A moment bootstrap for the spinless t–V model on a chain with hexagons and six sites per cell at n = 1/2

Spinless fermions move on an infinite one-dimensional lattice with sites A, B, C, D, E and F in each cell. Each cell's bonds, with the far end's cell offset in brackets, are of three types:
  α: A–C
  β: A–D, B–C, A–B(1), C–D(1)
  γ: B–F, D–E
Coordination numbers are 3 for A, B, C and D, and 1 for E and F.

  H = Σ_bonds [−t T_ij + V q_i q_j],

with T_ij = c†_i c_j + h.c. and q_i = n_i − ½. Here t = 1 and V = 3. There are n = 1/2 fermions per site, or 3 per cell, and e is the ground-state energy per site. Which families of operators raise the lower bound on e most?

Bounds on e are rounded outwards (lower ones down, upper ones up). Gaps and percentages come from the rounded bounds.

For any operators O_a, the matrix ⟨O_a† O_b⟩ is positive semidefinite. The expectation values (moments) of a ground state averaged over the symmetries of H, particle–hole included, obey this. So the least energy of all symmetric moments that do, and that have the given density, is a lower bound, which a sum of squares certifies. Sites are named by position, so B1 is site B of cell 1. The equations of motion
  [c(A0), H] = −[c(C0) + c(D0) + c(B1)] + 3 [q(C0) + q(D0) + q(B1)] c(A0),
  [c(B1), H] = −[c(A0) + c(C1) + c(F1)] + 3 [q(A0) + q(C1) + q(F1)] c(B1),
  [c(E0), H] = −c(D0) + 3 q(D0) c(E0)
suggest which O to try.

Positive density matrices on single bonds, kept throughout, give e ≥ −2.0417. At that optimum the amplitudes g = ⟨c†_i c_j⟩ around site A have Σg² = 3 × 0.500² ≈ 0.750, above Pauli's limit ⟨n⟩(1 − ⟨n⟩) = 0.500 × 0.500 ≈ 0.250. Operators are taken from windows: those of radius 0 to 8, counted in bonds, around the sites A0 C0 A1 B1 C1 D1 hold 6, 12, 20, 24, …, 48 and 56 sites. Taking as O every c_i and c†_i in the largest window gives −1.5304. With windows of radius 0, 1, 2, 3, 5 and 8 this bound is −1.7704, −1.5370, −1.5308, −1.5304, −1.5304 and −1.5304.

Upper bounds come from trial states. Uncorrelated sites, filled at random, have energy 0. A Hartree–Fock state in a doubled cell (densities that differ by up to 0.85 on equivalent sites) gives e ≤ −1.1011. A matrix-product state of bond dimension 16 gives e ≤ −1.1065. A gap is the distance from a lower bound to −1.1065, relative to the energy 1.1065 gained over the uncorrelated sites.

Each round now tries every remaining family and keeps the best. One-site operators fill the window of radius 7, and the others that of radius 6, which has 50 bonds. Here a pair i, j is a bond; a triple i, j, k is any three connected sites; l is two bonds from i. Adjoints are included. The 7-site ρ is the density matrix of the sites A0 C0 A1 B1 C1 D1 E1. A ground state also has ⟨[H, O]⟩ = 0, which is tried for number-conserving O of low degree whose equation needs no new moments. Trials above a size limit were skipped. Each entry is the rise of the rounded lower bound, in percent of the distance 0.4239 from −1.5304 to the upper bound, and 0 stands for anything under 0.05.
family | new moments at first | round 1 | round 2 | round 3 | round 4 | round 5
{n_i, c†_i c_j} | 296 | 82.6 | 4.0 | kept | kept | kept
c_i c_j | 106 | 0 | 0 | 0 | 0 | 0
q_i c_j | 342 | 89.5 | kept | kept | kept | kept
c_i c_j c_k | 157 | 0 | 0 | 0 | 0 | 0.1
c†_i c_l | 520 | 0 | 0 | not tried | not tried | not tried
c_i c_l | 270 | 0 | 0 | 0 | 0 | 0
q_i c_l | 761 | 0 | not tried | not tried | not tried | not tried
7-site ρ | 411 | 86.4 | 2.9 | 0.8 | kept | kept
⟨[H, O]⟩ = 0 | 0 | no equations | 0.3 | 0.2 | 1.0 | kept
Once 7-site ρ is in, the gain from ⟨[H, O]⟩ = 0 grows from 0.2% to 1.0%. Most of what 7-site ρ offered in round 1 is also supplied by q_i c_j. Most of what {n_i, c†_i c_j} offered in round 1 is also supplied by q_i c_j.

In the ladder each row adds to those above it. The last columns are some uncertified means at one optimum. Sums and limits use their unrounded values.
added | moments | largest matrix | seconds for this solve alone | lower bound | gap | T_ij on α | T_ij on β | q_i q_j on β | T_ij on γ | q_i q_j on γ | Σg² | Pauli's limit
bonds only | 6 | 2 | <0.1 | −2.0417 | 85% | 1.000 | 1.000 | −0.250 | 1.000 | −0.250 | 0.750 | 0.250
c_i | 58 | 56 | <0.1 | −1.5304 | 38% | 0.682 | 0.422 | −0.250 | 0.780 | −0.250 | 0.205 | 0.250
q_i c_j | 400 | 156 | 0.7 | −1.1509 | 4.0% | 0.563 | 0.265 | −0.170 | 0.625 | −0.226 | 0.114 | 0.250
{n_i, c†_i c_j} | 688 | 156 | 2 | −1.1341 | 2.5% | 0.457 | 0.301 | −0.169 | 0.587 | −0.220 | 0.098 | 0.250
7-site ρ | 1059 | 156 | 2 | −1.1306 | 2.2% | 0.461 | 0.299 | −0.167 | 0.590 | −0.220 | 0.098 | 0.250
⟨[H, O]⟩ = 0 | 1059 | 156 | 2 | −1.1265 | 1.8% | 0.479 | 0.276 | −0.160 | 0.636 | −0.224 | 0.095 | 0.250
c_i c_j c_k | 1193 | 156 | 2 | −1.1259 | 1.8% | 0.482 | 0.278 | −0.159 | 0.637 | −0.224 | 0.097 | 0.250

From the bound −1.1259 after round 5, leaving out {n_i, c†_i c_j} costs 0.0110; q_i c_j costs 0.0101; c_i costs 0.0101; 7-site ρ costs 0.0072; ⟨[H, O]⟩ = 0 costs 0.0047; c_i c_j c_k costs 0.0006.

The gap 0.0194 of the best bound splits among the terms of H by the difference of their uncertified means:
term | coefficient per site | mean in the bound | in the best trial state | part of the gap
T_ij on α bonds | −1/6 | 0.48203 | 0.37658 | 0.01758
q_i q_j on α bonds | 0.5 | −0.20977 | −0.20716 | 0.00131
T_ij on β bonds | −2/3 | 0.27812 | 0.27387 | 0.00283
q_i q_j on β bonds | 2 | −0.15943 | −0.17178 | −0.02470
T_ij on γ bonds | −1/3 | 0.63667 | 0.56344 | 0.02441
q_i q_j on γ bonds | 1 | −0.22414 | −0.22624 | −0.00210
These approximate parts add up to 0.01933.

Result: −1.1259 ≤ e ≤ −1.1065, a gap of 1.8%.